The anatomy of a DQG certificate for thiirene (C₂H₂S) with C–S at 2 Å, (10e, 9o)

The model geometry is planar C2v, with these bond lengths in Å: C1–C2 1.28; each C–S 1.84; C1–H1, C2–H2 1.08. Angle: H1–C1–C2 152°. From there C1–S and C2–S are set to 2 Å, with the other exactly given coordinates fixed. H is the Coulomb Hamiltonian of 10 electrons in the 9 natural orbitals of a ¹A₁ CASSCF/def2-SVP solution, with 10 inner orbitals (6 a₁, 1 b₁, 3 b₂) kept full. This finite model is defined by its integrals in double precision, and its lower bounds say nothing about the continuum.

Orbitals (C2v labels; main atomic weights):
1 (b₁): S 3pπ
2 (a₁): σ(C1–C2); C 2p 64%, C 2s 33%
3 (b₂): mixed; S 3p 69%, C 2p 23%
4 (a₁): σ(C–S); C 2p 54%, S 3p 40%
5 (b₁): π(C1–C2); C 2p 99%
6 (a₂): π*(C1–C2); C 2p 99%
7 (b₂): mixed; C 2p 59%, S 3p 30%
8 (a₁): σ*(C–S); S 3p 56%, C 2p 28%
9 (b₂): σ*(C1–C2); C 2s 56%, C 2p 41%

The determinant Φ with occupations |222220000⟩ lies at −474.1140 hartree. E is H's lowest singlet eigenvalue, in millihartree (mEh) from there, and −E will be called the correlation energy. Which spin and symmetry blocks of the D, Q and G conditions carry the lower bound, and which squares hold its slack?

Energy bounds are rounded outwards (lower ones down, upper ones up). The gaps and percentages that follow come from the printed numbers, except the channels' shares in Φ and Ψ, which are rounded to add up to 100%.

⟨H⟩ is linear in the one- and two-electron density matrices (the moments), so its minimum under conditions that every state obeys is a lower bound, here certified in interval arithmetic. The minimizing moments are called the optimum. With annihilators a, occupations n = a†a and their total N, ⟨B†B⟩ ≥ 0 for any linear combination B of monomials aa (D), a†a† (Q) or a†a (G). For aaa (T1) or a†aa (T2), the three-electron terms cancel in ⟨B†B + BB†⟩ ≥ 0. T2′ is ⟨B†B + CC†⟩ ≥ 0, where C is of type a†aa and B adds single annihilators to it. The moments are spin-invariant, and obey the sum rules ⟨X(N − 10)⟩ = ⟨XS_z⟩ = 0 for X = 1 or a†a. So the 10 electrons form 15 singlet and 30 triplet pairs, and the 8 holes 10 and 18. The singlet operators are P(p,q) = (a_p↑a_q↓ + a_q↑a_p↓)/√2, P(p,p) = a_p↑a_p↓ and C(p,q) = (a†_p↑a_q↑ + a†_p↓a_q↓)/√2, and the triplets are represented by R(p,q) = a_p↑a_q↑ and M(p,q) = a†_p↑a_q↓. Each condition thus splits into a singlet and a triplet channel, which are matrices with a row for each operator.

Full CI (1,374 ¹A₁ functions) gives a state Ψ with the leading weights |222220000⟩ 0.899, |222202000⟩ 0.023, |221120110⟩ 0.020, |220220200⟩ 0.011, |222111100⟩ 0.010, |222020020⟩ 0.0071 and occupations 1.997, 1.983, 1.947, 1.937, 1.926, 0.074, 0.069, 0.048, 0.018. Ψ proves E ≤ −127.150 and is numerically exact, so a lower bound's gap to that is its own slack. DQG gives E ≥ −142.53 in 0.3 s, a gap of 15.38 mEh, or 12% of the correlation energy.

The multipliers found write H − L = Σ w B†B, with L the bound and w ≥ 0 in mEh, up to the sum rules and the spin average. So in Φ the squares add up to −L = 142.53 mEh. These are the largest, with the leading terms of each normalized B (all such details are uncertified).
block | terms of B that annihilate Φ | its other terms | w | ⟨B†B⟩ in Φ | product
G singlet B₂ | 0.80 C(2,9) + 0.39 C(5,6) + 0.23 C(4,7) + … | 0.16 C(6,5) + 0.10 C(7,4) + 0.09 C(9,2) − 0.04 C(8,3) + 0.03 C(9,4) + … | 1295 | 0.047 | 60.9
G singlet A₁ | 0.46 C(4,8) − 0.40 C(9,9) − 0.39 C(3,7) + … | −0.37 C(2,2) + 0.27 C(1,1) − 0.21 C(5,5) + 0.21 C(3,3) + 0.11 C(4,4) + … | 1152 | 0.023 | 26.5
G triplet B₂ | 0.79 M(2,9) + 0.40 M(5,6) + 0.21 M(4,7) + … | −0.11 M(6,5) − 0.07 M(9,2) − 0.06 M(7,4) + 0.06 M(8,3) + … | 554 | 0.023 | 12.7
G singlet A₁ | 0.44 C(3,7) − 0.40 C(2,4) − 0.39 C(4,8) + … | −0.33 C(2,2) + 0.14 C(4,4) + 0.12 C(3,3) + 0.11 C(7,3) − 0.10 C(8,4) + … | 320 | 0.024 | 7.68
That is 76% of the sum.

In Ψ they add up to the gap, and the bound would be exact if every B annihilated Ψ. These are the largest there.
block | terms of B that annihilate Φ | its other terms | w | ⟨B†B⟩ in Ψ | product
G singlet A₁ | 0.46 C(4,8) − 0.40 C(9,9) − 0.39 C(3,7) + … | −0.37 C(2,2) + 0.27 C(1,1) − 0.21 C(5,5) + 0.21 C(3,3) + 0.11 C(4,4) + … | 1152 | 0.0010 | 1.15
G singlet B₂ | 0.80 C(2,9) + 0.39 C(5,6) + 0.23 C(4,7) + … | 0.16 C(6,5) + 0.10 C(7,4) + 0.09 C(9,2) − 0.04 C(8,3) + 0.03 C(9,4) + … | 1295 | 0.00071 | 0.919
G singlet B₁ | 0.74 C(4,5) + 0.57 C(7,6) + 0.17 C(3,6) + … | 0.02 C(6,3) − 0.01 C(8,1) − 0.01 C(8,5) | 90.4 | 0.0097 | 0.877
G triplet A₁ | 0.58 M(9,9) + 0.48 M(2,2) − 0.33 M(8,8) + … | none above 0.01 | 369 | 0.0020 | 0.738
That is 24% of the sum.

Each channel's share of those two sums, over all its squares before rounding, and the bound without it:
channel | rows | in Φ | in Ψ | E ≥ without it | factor on the gap
D singlet | 45 | 6% | 6% | −146.62 | ×1.27
D triplet | 36 | < 1% | 3% | −142.80 | ×1.02
Q singlet | 45 | 6% | 8% | −149.9 | ×1.48
Q triplet | 36 | < 1% | 6% | −144.22 | ×1.11
G singlet | 81 | 75% | 60% | −825 | ×45.4
G triplet | 81 | 13% | 17% | −154.8 | ×1.80

Without the G singlet, the optimum violates G, for example on orbitals 1 [S 3pπ] and 9 [σ*(C1–C2)]. For B = a†₁↑a₉↑, B†B = (1−n₁↑)n₉↑ = n₉↑ − n₁↑n₉↑ has the rounded mean 0.000 in Ψ, but −0.065 in that optimum.

Without the G triplet, the optimum violates G, for example on orbitals 3 [mixed], 5 [π(C1–C2)], 6 [π*(C1–C2)] and 8 [σ*(C–S)]. Take B₁ = a†₈↑a₃↓, B₂ = a†₆↑a₅↓ and B₃ = a†₅↑a₆↓.
rounded mean of | Ψ | optimum
B₁†B₁ = n₃↓(1−n₈↑) = n₃↓ − n₃↓n₈↑ | 0.959 | 0.953
B₂†B₂ = n₅↓(1−n₆↑) = n₅↓ − n₅↓n₆↑ | 0.953 | 0.947
B₃†B₃ = (1−n₅↑)n₆↓ = n₆↓ − n₅↑n₆↓ | 0.027 | 0.033
B₁†B₂ = a†₃↓a₈↑a†₆↑a₅↓ = −a†₃↓a†₆↑a₈↑a₅↓ | −0.007 | −0.005
B₁†B₃ = a†₃↓a₈↑a†₅↑a₆↓ = −a†₃↓a†₅↑a₈↑a₆↓ | −0.023 | −0.091
B₂†B₃ = a†₅↓a₆↑a†₅↑a₆↓ = −a†₅↑a†₅↓a₆↓a₆↑ | 0.155 | 0.181
For B = B₁ − 2B₂ + 9B₃, the last column gives ⟨B†B⟩ = 0.953 + 4×0.947 + 81×0.033 + 4×0.005 − 18×0.091 − 36×0.181 = −0.720, against 0.992 in Ψ.

Without the Q singlet, the optimum violates Q, for example on orbitals 3, 7 [mixed]. Take B₁ = a†₇↑a†₇↓ and B₂ = a†₃↑a†₃↓.
rounded mean of | Ψ | optimum
B₁†B₁ = (1−n₇↑)(1−n₇↓) = 1 − n₇↑ − n₇↓ + n₇↑n₇↓ | 0.948 | 0.951
B₂†B₂ = (1−n₃↑)(1−n₃↓) = 1 − n₃↑ − n₃↓ + n₃↑n₃↓ | 0.014 | 0.005
B₁†B₂ = a₇↓a₇↑a†₃↑a†₃↓ = a†₃↑a†₃↓a₇↓a₇↑ | −0.103 | −0.136
In the last column the cross term's size exceeds the Cauchy–Schwarz limit √(0.951×0.005) = 0.069. For B = B₁ + 5B₂, ⟨B†B⟩ = 0.951 + 25×0.005 − 10×0.136 = −0.284, against 0.268 in Ψ.

Without the D singlet, the optimum violates D, for example on orbitals 5 [π(C1–C2)], 6 [π*(C1–C2)] and 8 [σ*(C–S)]. Take B₁ = a₅↓a₅↑, B₂ = a₆↓a₆↑ and B₃ = a₈↓a₈↑.
rounded mean of | Ψ | optimum
B₁†B₁ = n₅↑n₅↓ | 0.952 | 0.947
B₂†B₂ = n₆↑n₆↓ | 0.026 | 0.029
B₃†B₃ = n₈↑n₈↓ | 0.011 | 0.016
B₁†B₂ = a†₅↑a†₅↓a₆↓a₆↑ | −0.155 | −0.173
B₁†B₃ = a†₅↑a†₅↓a₈↓a₈↑ | −0.008 | −0.024
B₂†B₃ = a†₆↑a†₆↓a₈↓a₈↑ | 0.002 | −0.018
For B = B₁ + 4B₂ + 3B₃, the last column gives ⟨B†B⟩ = 0.947 + 16×0.029 + 9×0.016 − 8×0.173 − 6×0.024 − 24×0.018 = −0.405, against 0.227 in Ψ.

Without the Q triplet, the optimum violates Q, for example on orbitals 1 [S 3pπ] and 3 [mixed]. For B = a†₁↑a†₃↑, B†B = (1−n₁↑)(1−n₃↑) = 1 − n₁↑ − n₃↑ + n₁↑n₃↑ has the rounded mean 0.000 in Ψ, but −0.005 in that optimum.

Dropping a single symmetry block of G gives these lower bounds, and factors on the gap.
symmetry | rows | singlet | triplet
A₁ | 23 | −434 (×20.0) | −144.92 (×1.16)
A₂ | 18 | −146.84 (×1.28) | −142.63 (×1.01)
B₁ | 18 | −148.3 (×1.38) | −142.55 (×1.00)
B₂ | 22 | −567 (×28.6) | −153.2 (×1.69)

Adding three-index channels to DQG, one at a time:
added | rows | E ≥ | gap closed | seconds
T1 doublet | 240 | −134.23 | 54% | 0.6
T1 quartet | 84 | −140.42 | 14% | 0.2
T2′ doublet | 738 | −128.328 | 92% | 2.6
T2′ quartet | 324 | −134.26 | 54% | 0.5
all four | 1386 | −128.328 | 92% | 3.7